Bound states of a waveguide link with two leads

· · · ← A → ·
· · · · B · ·
· · · · C D ·
· · E F G H I
· · · J · K ·
L M N O · P ·
· · Q · · · ·

A to Q are unit squares. Each arrow continues its row or column to infinity. With hard walls, bound the eigenvalues λₙ of −∇² below the continuum.

Bounds are rounded outwards (lower ones down, upper ones up). Gaps and binding energies come from the printed numbers.

The leads are 1 wide, so the continuum's edge is π² = 9.869604. Cutting off the leads and separating these pieces, with Neumann conditions on all sides that aren't entirely wall, can only lower any level that lies below the edge:

piece | size | hard on | levels/π²
A | 1×1 | top | 0 + (1/2)² = 1/4; too high: 1 + (1/2)² = 5/4
B, J | 1×1 | left, right | too high: 1 + 0 = 1
CD | 2×1 | left, right | (1/2)² + 0 = 1/4; too high: 1 + 0 = 1
E | 1×1 | left, bottom, top | too high: (1/2)² + 1 = 5/4
FGH | 3×1 | no side | 0 + 0 = 0; (1/3)² + 0 = 1/9; (2/3)² + 0 = 4/9; too high: 0 + 1 = 1
I | 1×1 | right, bottom, top | too high: (1/2)² + 1 = 5/4
KP | 1×2 | left, right, bottom | too high: 1 + (1/4)² = 17/16
LM | 2×1 | left, bottom, top | too high: (1/4)² + 1 = 17/16
NQ | 1×2 | bottom, top | 0 + (1/2)² = 1/4; too high: 0 + 1 = 1
O | 1×1 | right, bottom | (1/2)² + (1/2)² = 1/2; too high: (1/2)² + (3/2)² = 5/2

With seven values below 1, at most seven levels lie there. Hard walls around CDGH (2×2, with 1/2) prove at least one.

Cut each lead off. A hard wall at the cut raises the levels. A Robin wall with the coefficient κ = √(t − ε), where t is that lead's threshold, can only lower any level that lies below the energy ε. With ε at the edge, finite elements (Lehmann–Goerisch from below, Ritz from above) bracket the count:

lead kept, in widths | Robin levels ≥ | hard levels ≤ | count | time
0 | 4.015, 6.154, 7.584, 7.853, 8.334, 10.49 | 4.017, 7.586, 7.850, 8.297, 10.45 | 4 to 5 | 0.7 s
1/2 | 4.015, 7.528, 7.591, 7.863, 8.358, 10.49 | 4.017, 7.585, 7.842, 8.186, 8.697, 10.52 | 5 | 0.7 s
3/2 | 4.015, 7.582, 7.791, 7.917, 8.396, 10.44 | 4.017, 7.584, 7.808, 7.945, 8.414, 10.51 | 5 | 0.8 s

Putting ε at each level gives the lower bounds below, and trial tails that decay at the rate κ give the upper ones. Binding is the edge minus the upper bound.

n | κ | lower | upper | binding/edge | gap/binding
1 | 2.419 | 4.01597 | 4.01601 | 59.3% | 0.00068%
2 | 1.511 | 7.58340 | 7.58353 | 23.2% | 0.0057%
3 | 1.438 | 7.79995 | 7.80010 | 21.0% | 0.0072%
4 | 1.392 | 7.93044 | 7.93060 | 19.6% | 0.0083%
5 | 1.21 | 8.40407 | 8.40424 | 14.8% | 0.012%

So exactly five levels lie below the edge. The maps give the trial probabilities in percent (uncertified), with the sign of ψ, or ± where both signs matter.

n = 1, with under 1% in the leads:
 ·  ·  ·  · <1  ·  ·
 ·  ·  ·  ·  1  ·  ·
 ·  ·  ·  · 21 19  ·
 ·  · <1  1 24 32  1
 ·  ·  · <1  ·  1  ·
<1 <1 <1 <1  · <1  ·
 ·  · <1  ·  ·  ·  ·

n = 2, with under 1% in the leads:
  ·   ·   ·   ·  <1   ·   ·
  ·   ·   ·   ·  <1   ·   ·
  ·   ·   ·   ·  +1  −1   ·
  ·   ·  +2 +21  +6  −7  −1
  ·   ·   · +11   ·  −1   ·
 <1  +4 +27 +13   ·  <1   ·
  ·   ·  +5   ·   ·   ·   ·

n = 3, with 7% in the leads:
  ·   ·   ·   · +20   ·   ·
  ·   ·   ·   ·  +9   ·   ·
  ·   ·   ·   ·  +8  ±1   ·
  ·   ·  <1  +4  +3 −14  −3
  ·   ·   ·  ±1   ·  −3   ·
 <1  −3 −16  −5   ·  <1   ·
  ·   ·  −3   ·   ·   ·   ·

n = 4, with 11% in the leads:
  ·   ·   ·   · +30   ·   ·
  ·   ·   ·   ·  +9   ·   ·
  ·   ·   ·   ·  ±1  +1   ·
  ·   ·  −2 −17  −5  +1  <1
  ·   ·   ·  −3   ·  <1   ·
 <1  +2 +12  +3   ·  <1   ·
  ·   ·  +3   ·   ·   ·   ·

n = 5, with 5% in the leads (rounding makes the sum 98%):
  ·   ·   ·   · −11   ·   ·
  ·   ·   ·   ·  ±2   ·   ·
  ·   ·   ·   · +20  +6   ·
  ·   ·  −2 −14  ±2 −20  −4
  ·   ·   ·  −4   ·  −6   ·
 <1  <1  +2  <1   ·  <1   ·
  ·   ·  <1   ·   ·   ·   ·